Quantum Max Cut on a graph with 11 vertices and 18 edges

On 11 qubits, hᵢⱼ = (1 − SWAPᵢⱼ)/2 projects on a singlet. Bound the top eigenvalue λ of Σ hᵢⱼ over the 18 edges 1–2, 1–4, 1–7, 2–3, 2–5, 3–4, 3–11, 4–5, 5–6, 5–9, 6–7, 6–8, 6–10, 7–8, 8–9, 9–10, 9–11, 10–11.

Bounds are rounded outwards (lower ones down, upper ones up). Percentages come from the printed bounds, and the share of λ that the matching achieves is rounded down.

Any state's score bounds λ from below. A maximum cut, {1,3,5,8,10} | {2,4,6,7,9,11}, misses 6–7, 9–11, and scores 16/2 as a product state. Singlets on the matching 1–4, 3–11, 5–9, 6–10, 7–8 leave 1/4 on the other edges, and score 5 + 13/4 = 8.25.

From above, a star of d edges has Σh ≤ (d+1)/2, so the positive parts of 2⟨h⟩ − 1 form a fractional matching. Its dual, yᵢ + yⱼ ≥ 1 with y = 1/2 on every vertex, gives λ ≤ (18 + 5.5)/2 = 11.75.

Squares of Hermitian operators are nonnegative, and expand by h² = h and {hᵢⱼ, hᵢₖ} = (hᵢⱼ + hᵢₖ − hⱼₖ)/2. Images are under the 4 symmetries generated by (2 4) and (1 3)(6 9)(7 11)(8 10).
  (2 − (h₁,₂ + h₁,₄ + h₁,₇))² = 4 − 2(h₁,₂ + h₁,₄ + h₁,₇) − 0.5(h₂,₄ + h₂,₇ + h₄,₇), weight 74, 2 images
  (10 − 5(h₂,₅ + h₄,₅) − 3(h₅,₆ + h₅,₉))² = 100 − 47.5(h₂,₅ + h₄,₅) − 31.5(h₅,₆ + h₅,₉) − 12.5h₂,₄ − 7.5(h₂,₆ + h₂,₉ + h₄,₆ + h₄,₉) − 4.5h₆,₉, weight 3
  (6 − 2(h₅,₆ + h₆,₇) − h₆,₈ − 4h₆,₁₀)² = 36 − 13(h₅,₆ + h₆,₇) − 7h₆,₈ − 22h₆,₁₀ − 2(h₅,₇ + h₈,₁₀) − (h₅,₈ + h₇,₈) − 4(h₅,₁₀ + h₇,₁₀), weight 4, 2 images
  (7 − 2h₆,₈ − 4h₇,₈ − 5h₈,₉)² = 49 − 15h₆,₈ − 26h₇,₈ − 30h₈,₉ − 4h₆,₇ − 5h₆,₉ − 10h₇,₉, weight 2, 2 images
  (3 − 2(h₆,₇ + h₆,₈ + h₇,₈))² = 9 − 6(h₆,₇ + h₆,₈ + h₇,₈), weight 15, 2 images
The weighted sum is ≥ 0, with constant 2×74×4 + 3×100 + 2×4×36 + 2×2×49 + 2×15×9 = 1646. Dropping non-edges, each coefficient of −h should reach 148:
  1–2, 1–4, 2–3, 3–4: 74×2 = 148
  1–7, 3–11: 74×2 = 148
  2–5, 4–5: 3×47.5 = 142.5, short by 5.5 each
  5–6, 5–9: 3×31.5 + 4×13 = 146.5, short by 1.5 each
  6–7, 9–11: 4×13 + 2×4 + 15×6 = 150
  6–8, 9–10: 4×7 + 2×15 + 15×6 = 148
  6–10, 8–9: 4×22 + 2×30 = 148
  7–8, 10–11: 4×1 + 2×26 + 15×6 = 146, short by 2 each
Since h ≤ 1, λ ≤ (1646 + 18)/148 < 11.2433.

Diagonalization certifies 10.26472 ≤ λ ≤ 10.26473. Measured from the lower end, the stars are 14% off and these squares 9.5%. At level k of a hierarchy, a semidefinite program finds the best sum of squares of degree-k polynomials in Paulis or swaps:
  Pauli level 1 (26 moments): λ ≤ 15.0169, 46% off
  swap level 1 (392 moments, 0.1 s): λ ≤ 10.5676, 3.0% off
  Pauli level 2 (392 moments, 0.2 s): λ ≤ 10.3684, 1.0% off
  swap level 1 plus products of two edges (1445 moments, 3 s): λ ≤ 10.26552, 0.0078% off

Uncertified ⟨h⟩ at swap level 1 (in brackets, the top eigenstate), for one edge of each symmetry class: 0.63 (0.61) on 1–2, 0.69 (0.71) on 1–7, 0.62 (0.60) on 2–5, 0.56 (0.59) on 5–6, 0.35 (0.11) on 6–7, 0.49 (0.61) on 6–8, 0.75 (0.70) on 6–10, 0.58 (0.59) on 7–8. The relaxation puts 17.634 on the 55 pairs within {1…11}, where a total spin ≥ 1/2 allows (11 − 1)(11 + 3)/8 = 17.5. That constraint alone gives 10.5382, closing 10% of the gap.

Total spin 11/2 scores 0. For each lower total spin S, the top eigenvalue, and its bound from swap level 1 with ⟨hS²⟩ = S(S+1)⟨h⟩ imposed:
  S = 9/2, irrep [10,1], dimension 11 − 1 = 10: 3.221; bound 3.237
  S = 7/2, irrep [9,2], dimension 55 − 11 = 44: 5.803; bound 6.066
  S = 5/2, irrep [8,3], dimension 165 − 55 = 110: 7.849; bound 8.236
  S = 3/2, irrep [7,4], dimension 330 − 165 = 165: 9.474; bound 9.722
  S = 1/2, irrep [6,5], dimension 462 − 330 = 132: 10.265; bound 10.531
Only S = 1/2 has a bound reaching λ.

By the printed squares alone, the matching achieves 8.25/11.2433 ≥ 73.3% of λ. With an integral matching the star formula would read (18 + 5)/2 = 11.5, and the squares prove that too.